Two qubits with antisymmetric exchange, and one mode with transverse coupling

With Pauli matrices X, Y, Z and an untruncated oscillator a, in units of a's quantum,
H = 1.5(Z₁ + Z₂) + X₁Z₂ − Z₁X₂ + a†a + 0.5(X₁ + X₂)(a + a†).
Bound the ground energy E from below, by sums of squares and by constraints on the ground state's moments.

Bounds are rounded outwards (lower ones down, upper ones up). Gaps and percentages come from the printed numbers.

H is real. A Ritz state with up to 8 quanta gives E ≤ −3.73094116, which is S ≈ 0.125 below the uncoupled level at −3.606. Dropping the square A†A with A = 0.5(X₁ + X₂) + a leaves −0.5 + 1.5(Z₁ + Z₂) − 0.5X₁X₂ + X₁Z₂ − Z₁X₂, so E ≥ −4.1401, a gap of 3.3 S.

Any other squares A†A may be dropped too, if what remains acts on the qubits alone. Letting A combine a, a† and qubit operators of the same symmetry gives −3.7340, closing 99% of that gap. Further terms in A, the best pair first, with the runners-up in brackets:
X₁X₂a and X₁X₂a†: −3.73106, 99.97% closed (in their place, the pair with Z₁Z₂a would reach about −3.73132 and that with Y₁Y₂a −3.73141).

Pruned and rounded, such a certificate is H = R + Σ Qᵢⱼvᵢ†vⱼ, with Q positive semidefinite and given by its lower triangle:
v = (X₁, iY₁, X₂, iY₂, iX₁Y₂, iY₁X₂, a, a†),
Q = [0.475; −0.372, 0.302; 0.474, −0.372, 0.475; −0.372, 0.301, −0.372, 0.302; −0.248, 0.201, −0.248, 0.201, 0.135; 0.248, −0.201, 0.248, −0.201, −0.134, 0.135; 0.309, −0.164, 0.309, −0.164, −0.109, 0.109, 0.9; 0.191, −0.164, 0.191, −0.164, −0.109, 0.109, 0, 0.1].
Expanding reproduces H's terms with oscillators, here up to adjoints:
X₁a: 0.309 + 0.191 = 0.5
X₂a: 0.309 + 0.191 = 0.5
a†a: 0.9 + 0.1 = 1
iY₁a: 0.164 − 0.164 = 0
iY₂a: 0.164 − 0.164 = 0
iX₁Y₂a: 0.109 − 0.109 = 0
iY₁X₂a: −0.109 + 0.109 = 0
What remains is R = −1.924 − 0.402(X₁ − X₂) + 0.756(Z₁ + Z₂) − 0.948X₁X₂ + 0.504(X₁Z₂ − Z₁X₂) − 0.602Y₁Y₂ + 0.268Z₁Z₂, whose lowest eigenvalue gives E ≥ −3.744. This short version closes 97% of the first gap.

Allowing every A that is linear in the oscillator is the same as minimizing ⟨H⟩ over moments of degree 2 with all ⟨A†A⟩ ≥ 0, and gives −3.7309500. An eigenstate also has ⟨[H, O]⟩ = 0.
A ground state has ⟨O†[H, O]⟩ ≥ 0 as well, since O cannot lower its energy. One case limits the fourth moment:
O = a²: ⟨X₁a†²a + X₂a†²a + 2a†²a²⟩ ≤ 0.

In the table O runs over the products whose commutator fits the degree, and ⟨Oᵢ†[H, Oⱼ]⟩ is a positive matrix. A row keeps the bound from a subset of its constraints if that came out higher.
constraints | moments | lower bound | gap/S | time
degree 2: squares | 51 | −3.7309500 | 7.1e-5 | 20 ms
and [H, O] | 51 | −3.7309444 | 2.6e-5 | 20 ms
and O†[H, O] | 51 | −3.7309444 | 2.6e-5 | 50 ms
degree 4: squares alone | 125 | −3.7309500 | 7.1e-5 | 50 ms
and O†[H, O] for O = a² | 125 | −3.7309428 | 1.3e-5 | 50 ms
and [H, O] | 125 | −3.73094187 | 5.7e-6 | 70 ms
and O†[H, O] | 125 | −3.73094118* | 1.6e-7 | 0.2 s
*Proved, but the solver was too inaccurate to tell whether these constraints give more.
Squares of degree 4 alone gain nothing, as their quartic terms cannot cancel. The solver's residuals are bounded with the ground state's ‖aᵏψ‖ ≤ 1, which follows from taking those powers for O. Maximizing ⟨H⟩ under the last row's constraints gives E ≤ −3.7309411 with no trial state.

With ⟨H⟩ held below the Ritz bound, the sixth row encloses these moments of the equal mixture of ground states:
moment | first row's optimum (uncertified) | proved
⟨Z₁⟩ | −0.805 | [−0.8052, −0.8051]
⟨Z₂⟩ | −0.805 | [−0.8052, −0.8051]
⟨X₁Z₂⟩ | −0.537 | [−0.5368, −0.5367]
⟨Z₁X₂⟩ | 0.537 | [0.5367, 0.5368]
⟨X₁a⟩ | −0.147 | [−0.1467, −0.1466]
⟨X₂a⟩ | −0.147 | [−0.1467, −0.1466]
⟨a²⟩ | 0.147 | [0.1466, 0.1467]
⟨a†a⟩ | 0.052 | [0.0514, 0.0516]